Effective mass along ∇y from the ground state's density, in a face-centred orthorhombic lattice with space group Fmmm

In the infinite continuum, H = −∇² + (∇²√ρ)/√ρ has ground state √ρ, where

ρ = 1 − 0.6 C₁
C₁ = cos x cos y cos z

The coordinates are the phases of the reciprocal basis vectors, in which ∇² = ∂x² + 1.5∂y² + 0.5∂z². For small k along ∇y the lowest band is φ|k|². Bound φ = m/m*, which is also a mean-field condensate's superfluid fraction at this density.

Bounds are rounded outwards (lower ones down, upper ones up). Percentages come from the printed numbers.

For periodic u, the state √ρ exp(iκ(y + u)) has energy κ²J, where J = ⟨ρ|∇(y + u)|²⟩ is a mean over the cell. The best u is exact to order κ², so φ = min J/1.5. Term by term, 0.4 ≤ ρ ≤ 1.6, so φ ≥ 0.4. By Cauchy–Schwarz, any conserved current also gives a lower bound. A uniform one gives φ ≥ 1/⟨1/ρ⟩ ≥ 0.94, and straight streamlines (Leggett) the mean of each line's harmonic mean, φ ≥ 0.95. At fixed y, ρ averages to 1, so no u(y) improves on φ ≤ 1.

Any u has a residual r = ∇·ρ∇(y + u), and correcting it would lower J by exactly ⟨r (−∇·ρ∇)⁻¹ r⟩. Replacing ρ there by its extremes puts the minimum between J − R/0.4 and J − R/1.6, where R = ⟨r (−∇²)⁻¹ r⟩. These five waves are needed, with −∇²f = tf:

wave | t | mean square
f₁ = cos x sin y cos z | 3 | 1/8
f₂ = sin 2y | 6 | 1/2
f₃ = sin 2y cos 2z | 8 | 1/4
f₄ = cos 2x sin 2y | 10 | 1/4
f₅ = cos 2x sin 2y cos 2z | 12 | 1/8

∇y·∇C₁ = −1.5 f₁. So u = 0 has r = 0.9 f₁ and R = 0.9²×(1/8)/3 ≈ 0.03375, giving 0.943 ≤ φ ≤ 0.986, which gains nothing from below. Next vary u in f₁.

−∇·(C₁∇f₁) = (3/8) f₂ + (1/2) f₃ + (5/8) f₄ + (3/4) f₅

With coefficient c₁, J = 1.5 − 0.225 c₁ + 0.375 c₁². Near its minimum, u = 0.3 f₁ has J ≈ 1.46625 and
r = 0.0675 f₂ + 0.09 f₃ + 0.1125 f₄ + 0.135 f₅.
Then R ≈ 0.00114 (33% from f₂, 28% from f₄, 22% from f₃ and the rest from f₅), so 0.9756 ≤ φ ≤ 0.9771. The best u has the symmetry of ∇y·∇ρ, and all such waves up to a cutoff give:

symmetrized waves in u | J/1.5 ≤ | φ ≥ | φ ≤ | width/(1 − φ) | time
1 with t ≤ 3 | 0.9776 | 0.9756 | 0.9771 | 6.4% | 6 ms
3 with t ≤ 7 | 0.97725 | 0.97593 | 0.97692 | 4.2% | 0.7 ms
7 with t ≤ 12 | 0.976706 | 0.976586 | 0.976677 | 0.39% | 0.7 ms
16 with t ≤ 23 | 0.9766557 | 0.9766443 | 0.9766529 | 0.037% | 0.7 ms
38 with t ≤ 39 | 0.97665049 | 0.97664968 | 0.97665029 | 0.0026% | 10 ms

So 1.02390795 ≤ m*/m ≤ 1.02390860. Second order in ρ − 1 gives 1 − 0.03375/1.5, which is provably too high, by about 3.6% of 1 − φ. Along ∇x, φ lies in [0.9845, 0.9846], so that direction is lighter. Along ∇z, φ lies in [0.9923, 0.9924], so that direction is lighter.

Changing the modulation gives:

ρ | second order | certified φ
1 − 0.3 C₁ | 0.9944 | [0.9943, 0.9944]